Weighted clusters for the mixed-spin (1/2, 1) Heisenberg model on a modulated triangular lattice, J = (1, 1, 0.3, −1)

Spins 1/2 (A sites) and 1 (B sites) sit on an infinite triangular lattice with a periodic pattern of couplings. Its 2D cell has two sites (A, B), and A(1,0) is A shifted by (1,0) cells. Each cell's six bonds form four symmetry classes:
class 1, J₁ = 1: A–A(1,0) (making chains)
class 2, J₂ = 1: A–B(−1,0), A–B(0,1) (making chains)
class 3, J₃ = 0.3: B–B(1,0) (making chains)
class 4, J₄ = −1: A–B, A–B(−1,1) (making chains)
H = Σ J Sᵢ·Sⱼ counts each bond once, with ħ = 1. Bound the ground-state energy per site, e.

Bounds are rounded outwards (lower ones down, upper ones up). Gaps and percentages come from the printed numbers.

Let c₁, c₂, c₃, c₄ be the means of ⟨S·S⟩ over each class. Then e = 0.5 c₁ + c₂ + 0.15 c₃ − c₄. Adding angular momenta shows −c₄ ≥ −1/2 on a bond, c₁ + 2c₂ ≥ −7/4 on a three-arm star (A, A(1,0), B(−1,0), B(0,1)), 2c₁ + 2c₂ ≥ −2 on a four-arm star (A, A(1,0), A(−1,0), B(−1,0), B(0,1)) and 2c₂ + 2c₃ ≥ −4 on a four-arm star (B, A(1,0), A(0,−1), B(1,0), B(−1,0)). Multiplying by 1, 0.35, 0.075 and 0.075 and summing gives e ≥ −1.5625.

Any state bounds e from above. These repeat a unit along the given cell vectors, perhaps with commuting or disjoint gates on top, so that interval arithmetic can evaluate them on the infinite lattice.
optimized unit | repeated by | e ≤
four unentangled spins | (1,1) (1,−1) | −1.275 + 10⁻⁶
four spins with 12 commuting gates exp(−iθSᶻSᶻ), one a bond, in local axes | (1,1) (1,−1) | −1.3893
two 12-site clusters | (4,0) (1,3) | −1.3609
two 12-site clusters joined by two 4-site, four 3-site and two 2-site gates | (4,0) (1,3) | −1.3943

For Anderson's cluster bound, spread one cell's total couplings, 1 for c₁, 2 for c₂, 0.3 for c₃ and −2 for c₄, over the matching terms in a cluster, to make an operator W. Averaged over its symmetry copies, ⟨W⟩ = 2e in the ground state, so e ≥ λ/2 for its lowest eigenvalue λ. The weights can be tuned, and other terms added with weights that cancel over equivalent places, since neither changes that average. These are six of 49 clusters tried with tuned weights, each the best trade-off of bound and simplicity in its size range, except V, picked as a weaker contrast:
I, a triangle with two of its nine neighbours: A, B, A(1,0), B(−1,0), B(0,1)
II, a triangle with four of its nine neighbours: A, B, B(−1,0), A(−1,0), A(1,0), A(0,−1), B(0,1)
III, a class-4 bond with six of its eight neighbours: A, B, A(1,0), B(−1,0), A(−1,0), B(1,0), A(0,−1), B(0,1)
IV, a triangle with seven of its nine neighbours: A, B, A(1,0), B(1,0), B(0,1), A(2,0), B(1,1), B(−1,0), A(−1,0), A(0,−1)
V, B with its six neighbours and four further sites: B, B(1,0), B(−1,0), A, A(1,−1), A(1,0), A(0,−1), A(−1,0), A(2,−1), A(2,0), A(−1,−1)
VI, a class-1 bond with its eight neighbours and two further sites: A, A(1,0), B, B(0,1), B(−1,0), B(1,1), B(1,0), B(−1,1), A(−1,0), A(2,0), A(0,−1), A(1,1)

The table has certified lower bounds on e, with the number of free weights in brackets. The gap is from a row's best bound to the best trial state's energy, relative to that energy's magnitude, 1.3943.
cluster | sites | bonds by class | equal weights | tuned weights | added pair terms | added four-site terms | gap | seconds
I | 5 | 1+3+1+2 | −1.6074 | −1.5983 (3) | none free | none free | 15% | 0.1
II | 7 | 2+4+1+4 | −1.5475 | −1.5272 (7) | −1.5270 (8) | −1.5270 (14) | 9.5% | 0.3
III | 8 | 2+4+2+5 | −1.5146 | −1.4823 (9) | −1.4819 (13) | −1.4819 (28) | 6.3% | 0.7
IV | 10 | 3+6+3+6 | −1.5268 | −1.4820 (14) | −1.4810 (28) | not run | 6.2% | 10
V | 11 | 6+6+2+6 | −1.5682 | −1.5539 (6) | −1.5525 (12) | −1.5524 (108) | 11% | 4
VI | 12 | 3+8+4+8 | −1.5419 | −1.4815 (8) | −1.4808 (14) | not run | 6.2% | 19
On VI, tuned weights close 41% of the gap from −1.5419 and added pair terms 0.47%. The 10 sites of IV beat the 11 of V by 0.0714.

Number the sites of III from 1 to 8. Each row's terms share its weight evenly.
for | terms | equal weight | mean in a ground state of that W | tuned weight
c₁ | 1–3 | 0.5 | −0.303 | 0.358
c₁ | 1–5 | 0.5 | −0.334 | 0.642
c₂ | 1–4 | 0.5 | −0.662 | 0.707
c₂ | 1–8 | 0.5 | −0.666 | 0.781
c₂ | 2–3 | 0.5 | −0.711 | 0.211
c₂ | 2–7 | 0.5 | −0.795 | 0.301
c₃ | 2–4 | 0.15 | −1.171 | 0.061
c₃ | 2–6 | 0.15 | −1.140 | 0.239
c₄ | 1–2 | −0.4 | 0.448 | −2.661
c₄ | 3–6 | −0.4 | 0.479 | 0.127
c₄ | 3–8 | −0.4 | 0.473 | 0.176
c₄ | 4–5 | −0.4 | 0.494 | 0.193
c₄ | 4–7 | −0.4 | 0.473 | 0.165
Equal weights let c₂ be −0.795 on 2–7 but −0.662 on the equivalent 1–4. Tuning gives these two terms the weights 0.30 and 0.71, and both means become −0.667 in a mixture of the tuned W's lowest states. For total Sᶻ = 0, 1, 2, 3, 4, W's lowest levels are −2.9645, −2.9645, −2.9645, −2.9645, −2.1313, and no other sector goes below the least of them. With these rounded weights, interval Cholesky factorization proves W ≥ −2.9646, so e ≥ −1.4823.

The best lower bound is the table's entry for VI with added pair terms, whose certificate isn't printed. So −1.4808 ≤ e ≤ −1.3943, which is 0.1193 to 0.2058 below the unentangled state's −1.275. Quantum Monte Carlo on 896 sites at temperature 1/20 gives an uncertified −1.4154 ± 0.0003, 76% of the way from the lower bound to the upper.
uncertified mean | optimum of cluster VI | best trial state | difference × coefficient in e
c₁ | −0.2974 | −0.2763 | 0.0106
c₂ | −0.6645 | −0.6314 | 0.0331
c₃ | −1.2213 | −1.0604 | 0.0241
c₄ | 0.4844 | 0.4657 | 0.0187
The last column adds up to 0.0865, which is cluster VI's gap.

Retuning cluster IV, without added terms, at other values of J₄ gives these bounds, beside its uncertified means:
J₄ | e ≥ | c₁ | c₂ | c₃ | c₄
−1.75 | −1.8481 | −0.30 | −0.65 | −1.21 | 0.49
−1.5 | −1.7255 | −0.30 | −0.66 | −1.21 | 0.49
−1.25 | −1.6034 | −0.30 | −0.66 | −1.21 | 0.49
−0.75 | −1.3616 | −0.30 | −0.67 | −1.21 | 0.48
−0.5 | −1.2426 | −0.29 | −0.68 | −1.21 | 0.47
0 | −1.0135 | −0.27 | −0.70 | −1.21 | 0.44
Used as a trial state at another J₄, the original ground state has energy e + (c₄)(J₄ + 1), which can't be below that row's bound. Since e ≤ −1.3943, J₄ = 0 gives c₄ ≥ (−1.0135 + 1.3943)/1 ≥ 0.380.